Local-energy lower bounds in the M = 0⁺ sector of charges −2, −1, +3 with masses 1, 1, 3 in a plane

Particles 1, 2 and 3 have charges −2, −1, +3 and masses 1, 1, 3, and move in a continuous plane, with 1/r potentials. With ħ = 1,
H = p₁²/2 + p₂²/2 + p₃²/6 − 6/r₁ − 3/r₂ + 2/r₁₂,
where r₁ and r₂ are measured from particle 3 and p₃ = −p₁ − p₂.
The M = 0⁺ sector has angular momentum 0 and even parity under reflection. Its continuum starts at E∞ = −54, the 1s energy of the pair (1, 3), whose reduced mass is 0.75. Bound the bottom E₁ of its spectrum from below without knowing any higher level, with gaps relative to the binding energy B = E∞ − E₁.

Bounds and the final range are rounded outwards (lower ends down, upper ends up). Gaps come from the printed numbers.

Barta's inequality. Take φ = exp(−S), which needn't be normalizable. Writing ψ = φf gives ⟨H⟩ = ∫ |φ|² Σᵢ|∇ᵢf|²/(2mᵢ) + ⟨Hφ/φ⟩, so E₁ is at least the infimum of the local energy Hφ/φ = V + Σᵢ(ΔᵢS − |∇ᵢS|²)/(2mᵢ). The poles of the potential V cancel if S's slope in each distance is exactly that pair's reduced mass times its attraction, divided by ½ (in a plane), here 0.75 × 6/0.5, 0.75 × 3/0.5 and −0.5 × 2/0.5. That gives S₀ = 9r₁ + 4.5r₂ − 2r₁₂ and, with θᵢ the angle at particle i,
Hφ/φ = −71.5 + 18 cos θ₁ + 9 cos θ₂ − 13.5 cos θ₃.
This is least on a straight line, since a stationary triangle would need all three cosines' coefficients to share a strict sign. With particle 1, 2 or 3 in the middle it is −94, −76 or −31, so E₁ ≥ −94. Dropping the repulsion and p₃² gives −90, which is better. From above, 140 Hylleraas terms give E₁ ≤ −56.409, which sets the scale B ≈ 2.409.

Cubic corrections. Take S = S₀ + P/(ℓ² + r₁² + r₂²) with ℓ = 0.2, where the cubic P leaves those slopes unchanged wherever two particles meet. Hφ/φ is concave in P, so the best P solves a convex problem. Its terms were dropped one at a time, always the one least missed on a sample of triangles. The table admits them in the reverse order, and gives the best bound so far:
term added | E₁ ≥ | gap/B
r₁₂² | −94 | 16
r₂(r₁² − r₁₂²) | −82.5 | 11
r₁³ | −72.4 | 6.6
r₂³ | −71.8 | 6.4
[r₁r₂(r₁ + r₂ − r₁₂) + r₁₂(r₁² + r₂²)/2] | −71.8 | 6.4
r₁₂³ | −71.2 | 6.1
r₁(r₂² − r₁₂²) | −68.5 | 5.0
r₁² | −68 | 4.8
r₂² | −67.3 | 4.5
r₁₂(r₁² − r₂²) | −67.3 | 4.5
With all the terms, ℓ = 0.03 gives −73.3, ℓ = 0.08 gives −69.5, ℓ = 0.4 gives −68.7 and ℓ = 0.9 gives −74.2.

Certificates. Clearing denominators turns Hφ/φ − E into a polynomial of degree 11, and its Bernstein coefficients are checked to be nonnegative on boxes of size and shape that cover all triangles, however large. With P's coefficients rounded, which can cost a little,
P = 0.3r₁₂² − 1.5r₂(r₁² − r₁₂²) proves E₁ ≥ −82.9;
P = 0.29r₁₂² − 1.3r₁³ − r₂(r₁² − r₁₂²) proves E₁ ≥ −72.8;
P = 0.19r₁² + 0.13r₂² + 0.23r₁₂² − 2.6r₁³ − 1.5r₂³ − 0.94r₁₂³ − 1.4r₁(r₂² − r₁₂²) − 2r₂(r₁² − r₁₂²) + 1.9[r₁r₂(r₁ + r₂ − r₁₂) + r₁₂(r₁² + r₂²)/2] proves E₁ ≥ −67.8. On a few triangles, the local energy of S₀ compares as follows with that for the last P, whose three parts use the unrounded slopes:
r₁, r₂, r₁₂ | Hφ/φ for S₀ | S's three slopes | V | terms linear in S | quadratic term | Hφ/φ
0.07, 0.14, 0.07 | −94 | 8.83, 4.00, −0.822 | −79 | 95 | −79 | −63
0.07, 0.14, 0.21 | −31 | 8.85, 4.42, 0.103 | −97.619 | 96.163 | −53.617 | −55.073
0.07, 0.35, 0.28 | −94 | 8.85, 2.81, 0.563 | −87 | 91 | −63 | −59
0.14, 0.07, 0.07 | −76 | 7.73, 4.58, −0.914 | −57.14 | 68.49 | −63.61 | −52.26
0.14, 0.21, 0.28 | −48 | 7.90, 3.76, 0.481 | −50 | 37 | −53 | −66
0.14, 0.7, 0.7 | −62 | 8.79, 2.47, 0.679 | −44 | 42 | −59 | −61
0.28, 0.35, 0.07 | −94 | 7.74, 3.88, −1.27 | −1.429 | 11.754 | −66.500 | −56.175
0.35, 0.14, 0.28 | −66 | 6.09, 4.82, 0.0912 | −31 | 34 | −47 | −44

What holds the cubic bound down at ℓ = 0.2. The dual optimum (uncertified) is a distribution over the triangles where Hφ/φ is least. Each row merges nearby triangles and shows the heaviest:
weight | r₁, r₂, r₁₂
45% | 0.111, 0.230, 0.306
19% | 0.0694, 0.0694, ≈ 0 (flat)
13% | infinitely large, as ≈ 0 : 1.00 : 1.00 (flat)
13% | infinitely large, as 1.00 : 1.00 : ≈ 0 (flat)
6% | ≈ 0, 0.203, 0.203 (flat)
4% | 0.134, ≈ 0, 0.134 (flat)
< 1% | all others

Higher degrees. Take S = S₀ + P/(ℓ² + r₁² + r₂²)ⁿ, with P of degree 2n + 1 and ℓ from a coarse scan:
n | coefficients | ℓ | E₁ ≥ | gap/B | seconds
1 | 10 | 0.2 | −67.3 | 4.5 | 1
2 | 40 | 0.2 | −57.98 | 0.65 | 4
3 | 98 | 0.1 | −56.844 | 0.18 | 20
So −56.844 ≤ E₁ ≤ −56.409. The binding energy lies between 2.409 and 2.844.